4 to 6 fermions held together by a power-law potential in one dimension

N identical fermions move in the one-dimensional continuum at zero total momentum, with H = Σpᵢ²/2m + Σv(rᵢⱼ) over all pairs and v(r) = r^(3/2). Units are ħ = m = 1. All have the same spin. Bound the bottom E of the spectrum for N = 4, 5 and 6.

Bounds are rounded outwards (lower ones down, upper ones up), with each boson energy in the summary rounded up. Gaps come from the printed numbers.

Pairs. At zero total momentum H is the sum over pairs of ap² + v with a = 2/N (Hall–Post), so an even pair is above that operator's lowest even level, and an odd pair above its lowest odd one. Here every pair is odd.
Stars. H is also half the sum, over each choice of a central particle, of the others moving independently around it in ap² + v with a = 1/(N − 1) (Lévy-Leblond). They must fill its levels by Pauli's rule. Let Fₙ be the sum of the lowest n, and F′ₙ the same for particles that must vanish at the centre, which see each odd level twice. A spin state with n particles then contributes [(N − n)Fₙ + nF′ₙ₋₁]/2.
Upper bounds come from determinants of oscillator orbitals, the lowest being exp(−r²/2s). With Q quanta, their internal kinetic energy is (Q + (1/2)(N − 1))/2s, and their potential energy is a sum of Talmi integrals Iₖ, the means of v in the densities r²ᵏ exp(−r²/2s). As v is concave in r², any tangent α + λr² lies above it, and that solvable problem bounds E from the same side (envelope theory).

N = 4. At a = 1/2 the even and odd levels are at least 0.743 and 2.012. So E ≥ 6 × 2.012 ≥ 12.07. At a = 1/3 the lowest states are at or above 0.625, 1.691, 2.608 and 3.488, so E ≥ 2 F′₃ = 2 × 6.870 ≥ 13.74. The determinant has Q = 6 and ⟨H⟩ = 3.75/s + (475/64)I₁ − (159/16)I₂ + (465/32)I₃ − (175/16)I₄ + (315/64)I₅. At s = 0.475, I₀, I₁, … ≈ 0.4921, 1.230, 1.845, 2.399, 2.913, 3.398, so ⟨H⟩ ≈ 7.895 + 10.518 and E ≤ 18.42. The tangent at r = 1.5 has α ≈ 0.4593 and λ ≈ 0.6124, so E ≤ 6α + 7.5√(8λ) ≤ 19.36.

N = 5. At a = 2/5 the even and odd levels are at least 0.676 and 1.828. So E ≥ 10 × 1.828 ≥ 18.28. At a = 1/4 the lowest states are at or above 0.552, 1.494, 2.305, 3.083 and 3.821, so E ≥ 2.5 F′₄ = 2.5 × 9.154 ≥ 22.88. The determinant has Q = 10 and ⟨H⟩ ≈ 6/s + 34.87 s^(3/4). At s = 0.431, ⟨H⟩ ≈ 13.92 + 18.55 and E ≤ 32.47. The tangent at r = 1.56 has α ≈ 0.4871 and λ ≈ 0.6005, so E ≤ 10α + 12√(10λ) ≤ 34.28.

N = 6. At a = 1/3 the even and odd levels are at least 0.625 and 1.691. So E ≥ 15 × 1.691 ≥ 25.36. At a = 1/5 the lowest states are at or above 0.502, 1.358, 2.095, 2.802, 3.473 and 4.127, so E ≥ 3 F′₅ = 3 × 12.447 ≥ 37.34. The determinant has Q = 15 and ⟨H⟩ ≈ 8.75/s + 58.392 s^(3/4). At s = 0.398, ⟨H⟩ ≈ 21.985 + 29.259 and E ≤ 51.25. The tangent at r = 1.62 has α ≈ 0.5155 and λ ≈ 0.5893, so E ≤ 15α + 17.5√(12λ) ≤ 54.27.

Summary. The first bound puts every pair in the even level. The gap is between the best lower bound and the upper one, relative to the trial state's kinetic energy.
N | no Pauli rule | parity | stars | upper bound | gap
4 | 4.45 | 12.07 | 13.74 | 18.42 | 59% (stars)
5 | 6.76 | 18.28 | 22.88 | 32.47 | 69% (stars)
6 | 9.37 | 25.36 | 37.34 | 51.25 | 63% (stars)
Subtracting the energy of a Gaussian state of as many bosons proves that antisymmetry costs at least 13.74 − 4.47 = 9.27 for N = 4, 22.88 − 6.78 = 16.10 for N = 5 and 37.34 − 9.40 = 27.94 for N = 6.